Boundary terms in a cluster bound for the Hubbard model on the chain of edge-sharing hexagons at n = 1

Spin-½ electrons move on an infinite one-dimensional lattice with sites A, B, C and D in each cell. Each cell's bonds, with the far end's cell offset in brackets, are of two types:
  α (legs): A–B, C–D, B–A(1), D–C(1)
  β (rungs): A–C
Coordination numbers are 3 for A and C, and 2 for B and D.

  H = −Σ_bonds t T_ij + Σ_sites (U/2) q_i²,

with T_ij = Σ_σ (c†_iσ c_jσ + h.c.) and q_i = n_i − 1. Here t = 1 and U = 5. There is n = 1 electron per site, and e is the ground-state energy per site.

Take the cluster A0 B0 A1 B1 C1 A2, with sites numbered 1 to 6 in that order. Sites are named by position, so B1 is site B of cell 1. Which equalities between the means of equivalent operators raise its lower bound on e most, starting from equal weights?

Bounds are rounded outwards (lower ones down, upper ones up). Gaps and percentages come from the printed numbers.

Averaging a ground state over the lattice's symmetries keeps its energy and gives equivalent terms equal means. The equivalent sites are A ~ C and B ~ D. So if a cluster operator h has the same total coefficient, for each type of term, as one cell of H, then 4e = ⟨h⟩, which is at least the lowest level λ of h over all sectors of particle number and Sᶻ. Particle–hole symmetry makes a chemical potential unnecessary. A cluster's means refer to the lowest state of h, or to a mixture if there are several. The cluster has the bonds α 12 23 34 46, β 35. Equal weights give
  h = −(T_12 + T_23 + T_34 + T_35 + T_46) + 1.25(q_1² + q_3² + q_5² + q_6²) + 2.5(q_2² + q_4²),
and e ≥ −0.8619. The largest sector has 400 states. Some of the means that should agree are (uncertified)
  q_1² 0.176, q_3² 0.304, q_5² 0.233;
  T_12 1.406, T_23 0.640.

Upper bounds come from trial states. Uncorrelated sites, filled at random so as to minimize just the on-site terms, have energy 0. A Hartree–Fock state (local spins up to 0.43, hardly any net spin) gives e ≤ −0.4708. Matrix-product states of bond dimension 16, 40 and 100 give e ≤ −0.5501, −0.5645 and −0.5674. A gap is the distance from a lower bound to −0.5674, relative to the energy 0.5674 gained over the uncorrelated sites.

If operators F and G are equivalent in the lattice, a multiple of F − G may be added to h, and the best one forces ⟨F⟩ = ⟨G⟩. Below, operators are averaged over the permutations generated by (1 6)(2 4). We write S_i for the spin at i, X_ij = Σ_σ (c†_iσ c_jσ + h.c.)(n_i,−σ − ½) and Y_ij = Σ_σ (c†_iσ c_jσ + h.c.)(n_i,−σ − n_j,−σ)². For the five types of operator whose means disagree most, among simple ones on up to three orbitals, imposing just the most violated relation gives
  Y_12 − Y_23, with mean 0.885: e ≥ −0.7722;
  T_12 − T_23, with mean 0.766: e ≥ −0.7882;
  S_2·S_3 − S_1·S_2, with mean 0.444: e ≥ −0.7445;
  q_3² T_12 − q_1² T_23, with mean 0.287: e ≥ −0.7817;
  q_1² S_2·S_3 − q_3² S_1·S_2, with mean 0.146: e ≥ −0.7413.
Each step below makes such trials and keeps the best, reoptimizing all coefficients. An arrow is a translation, and ~ another symmetry.
step | F | G | their sites | ⟨F⟩, ⟨G⟩ before | both after | lower bound | its rise as a share of the starting gap
1 | q_1² S_2·S_3 | q_3² S_1·S_2 | A0 B0 A1 ~ A1 A0 B0 | −0.007, −0.153 | −0.066 | −0.7413 | 41%
2 | Y_12 | Y_23 | A0 B0 ~ B0 A1 | 1.239, 0.518 | 0.795 | −0.6871 | 18%
3 | q_3² | q_5² | A1 ~ C1 | 0.259, 0.118 | 0.242 | −0.6700 | 5.8%
4 | q_2² q_3² | q_1² q_2² | B0 A1 ~ A0 B0 | 0.094, 0.078 | 0.086 | −0.6584 | 3.9%
5 | q_5² | q_1² | C1 ~ A0 | 0.230, 0.187 | 0.225 | −0.6532 | 1.8%
6 | S_2·S_3 | S_1·S_2 | B0 A1 ~ A0 B0 | −0.311, −0.347 | −0.325 | −0.6505 | 0.9%
7 | T_12 | T_23 | A0 B0 ~ B0 A1 | 0.986, 0.975 | 0.976 | −0.6495 | 0.3%
8 | X_13 | X_31 | A0 A1 ~ A1 A0 | −0.016, −0.023 | −0.019 | −0.6492 | 0.1%

Steps 1, 2, 4, 6 and 8 bring in operators that h did not contain. Rounded to three decimals, the final certificate adds to h
  −0.522(q_1² S_2·S_3 − q_3² S_1·S_2) + 0.257(Y_12 − Y_23) + 3.404(q_3² − q_5²) − 0.508(q_2² q_3² − q_1² q_2²) + 2.385(q_5² − q_1²) + 0.946(S_2·S_3 − S_1·S_2) + 0.754(T_12 − T_23) + 0.361(X_13 − X_31).
With 0, 1, 2, … electrons the lowest levels are about 10.00, 4.41, 0.29, −2.01, −2.39, −2.53, −2.597, −2.53, −2.39, −2.01, 0.29, 4.41, 10.00. The proved minimum gives e ≥ −2.5968/4 = −0.6492.

Optimizing the weights of H's terms imposes 3 relations and gives −0.6563. Whole families, with P_ij = c†_i↑ c†_i↓ c_j↓ c_j↑ + h.c., add to that:
family | more relations | lower bound | share of that gap closed
+ S_i·S_j | 1 | −0.6500 | 7.1%
+ P_ij | 1 | −0.6537 | 2.9%
+ q_i q_j | 1 | −0.6539 | 2.7%
+ X_ij | 1 | −0.6544 | 2.1%
+ q_i² q_j² | 1 | −0.6554 | 1.0%
+ q_k² S_i·S_j | 1 | −0.6558 | 0.6%
+ q_k² T_ij | 1 | −0.6559 | 0.4%
+ Y_ij | 1 | −0.6562 | 0.1%
+ the families on up to two orbitals together | 6 | −0.6494 | 7.8%
+ the families on up to three orbitals together | 8 | −0.6492 | 8.0%
The single families' largest mismatches at the optimized weights are S_2·S_3 −0.298 against S_1·S_2 −0.375; P_23 0.080 against P_12 0.069; q_1 q_2 −0.069 against q_2 q_3 −0.080; X_31 −0.014 against X_13 −0.042; q_2² q_3² 0.090 against q_1² q_2² 0.084; q_1² S_2·S_3 −0.072 against q_3² S_1·S_2 −0.077; q_1² T_23 0.258 against q_3² T_12 0.246; Y_12 0.786 against Y_23 0.780.
The last row took 0.2 s from a warm start, and the eight chosen relations reach 100% of its gain over their starting point.

The gap 0.0818 of the best bound splits among the terms of H by the difference of their uncertified means:
term | coefficient per site | mean in the bound | in the best trial state | part of the gap
q_i² on A and C | 1.25 | 0.21968 | 0.20429 | −0.0192
q_i² on B and D | 1.25 | 0.18545 | 0.15367 | −0.0397
T_ij on α bonds | −1 | 0.97621 | 0.83193 | 0.1443
T_ij on β bonds | −0.25 | 0.71749 | 0.73175 | −0.0036

Result: −0.6492 ≤ e ≤ −0.5674, a gap of 14%. The lower bound comes from step 8, as worked above. The best mean-field energy found, −0.4708, is too high by 0.0966 to 0.1784.